The band edge of a layered potential

(a) A particle on the line has H = −d²/dx² + V (ħ²/2m = 1). V is periodic, and each period has layers of widths w = (1/2, 1/2, 1/2, 1/2, 1/2) and heights h = (0, 6, 3, 16, 3). Enclose the bottom E₀ of the spectrum.
(b) As in (a), with h = (0, 6, 8, 16, 3).

Bounds are rounded outwards (lower ones down, upper ones up), the free gap is rounded down, and the rank-one test's sum is rounded up. Percentages come from the rounded numbers as printed.

(a) The bottom belongs to a periodic function, and H ≥ V + W′ − W² for any W. The mean of V is μ = (3 + 3/2 + 8 + 3/2)/(5/2) = 28/5, an upper bound. With W′ = μ − V, W passes the interfaces at 0, 14/5, 13/5, 39/10, −13/10, 0 plus a constant, so centring it gives E₀ ≥ 28/5 − (13/5)² = −29/25 = −1.16, no better than min V.

On one period −d²/dx² ≥ Δ(1 − |1⟩⟨1|), with Δ ≤ 4π²/(Σw)², the free gap, and |1⟩ the normalized constant. By Cauchy–Schwarz, H ≥ E if E < Δ and Σw/(h + Δ − E) ≤ Σw/Δ. Here 16π²/25 > 25/4 = Δ, and E = 3 passes the rank-one test: 2/13 + 2/37 + 2/25 + 2/77 + 2/25 ≤ 0.3939 ≤ 2/5. So E₀ ≥ 3.

For an upper bound let g be periodic with mean zero and g″ = V − μ, so that ∫Vg = −∫g′². At depth t in each layer, the first-order correction is
  g = 11/20 + 8t/5 − 14t²/5: ∫g′² = 26/75, ∫g² = 3103/12000
  g = 13/20 − 6t/5 + t²/5: ∫g′² = 91/150, ∫g² = 479/6000
  g = 1/10 − t − 13t²/10: ∫g′² = 859/600, ∫g² = 2977/48000
  g = −29/40 − 23t/10 + 26t²/5: ∫g′² = 703/600, ∫g² = 6099/16000
  g = −23/40 + 29t/10 − 13t²/10: ∫g′² = 1561/600, ∫g² = 2587/48000
In all ∫g′² = 739/120, ∫g² = 8021/9600 and ∫(V − μ)g² = 13481/6000. So 1 + (2/3)g gives E₀ ≤ 28/5 + (−739/135 + 13481/13500)/(5/2 + 8021/21600) < 4.05.

So 3.00 ≤ E₀ ≤ 4.05, a gap of 62% of the depth below V's mean (1.69). Numerically (uncertified) E₀ ≈ 3.912. On the same scale the lower bounds −1.16 and 3.00 miss it by 300% and 54%, and the upper bounds 5.60 and 4.05 by 100% and 8.2%.

(b) The mean of V is μ = (3 + 4 + 8 + 3/2)/(5/2) = 33/5, an upper bound. With W′ = μ − V, W passes the interfaces at 0, 33/10, 18/5, 29/10, −9/5, 0 plus a constant, so centring it gives E₀ ≥ 33/5 − (27/10)² = −69/100 = −0.69, no better than min V.

Here 16π²/25 > 25/4 = Δ, and E = 17/5 passes the rank-one test: 10/57 + 10/177 + 10/217 + 10/377 + 10/117 ≤ 0.3901 ≤ 2/5. So E₀ ≥ 17/5 = 3.4.

At depth t in each layer, the first-order correction is
  g = 4/5 + 8t/5 − 33t²/10: ∫g′² = 91/200, ∫g² = 20627/48000
  g = 31/40 − 17t/10 − 3t²/10: ∫g′² = 343/200, ∫g² = 4247/48000
  g = −3/20 − 2t + 7t²/10: ∫g′² = 829/600, ∫g² = 9767/48000
  g = −39/40 − 13t/10 + 47t²/10: ∫g′² = 883/600, ∫g² = 20537/48000
  g = −9/20 + 17t/5 − 9t²/5: ∫g′² = 163/50, ∫g² = 1163/12000
In all ∫g′² = 497/60, ∫g² = 5983/4800 and ∫(V − μ)g² = 2137/2000. So 1 + (2/3)g gives E₀ ≤ 33/5 + (−994/135 + 2137/4500)/(5/2 + 5983/10800) < 4.35.

So 3.40 ≤ E₀ ≤ 4.35, a gap of 39% of the depth below V's mean (2.41). Numerically (uncertified) E₀ ≈ 4.191. On the same scale the lower bounds −0.69 and 3.40 miss it by 203% and 33%, and the upper bounds 6.60 and 4.35 by 100% and 6.6%.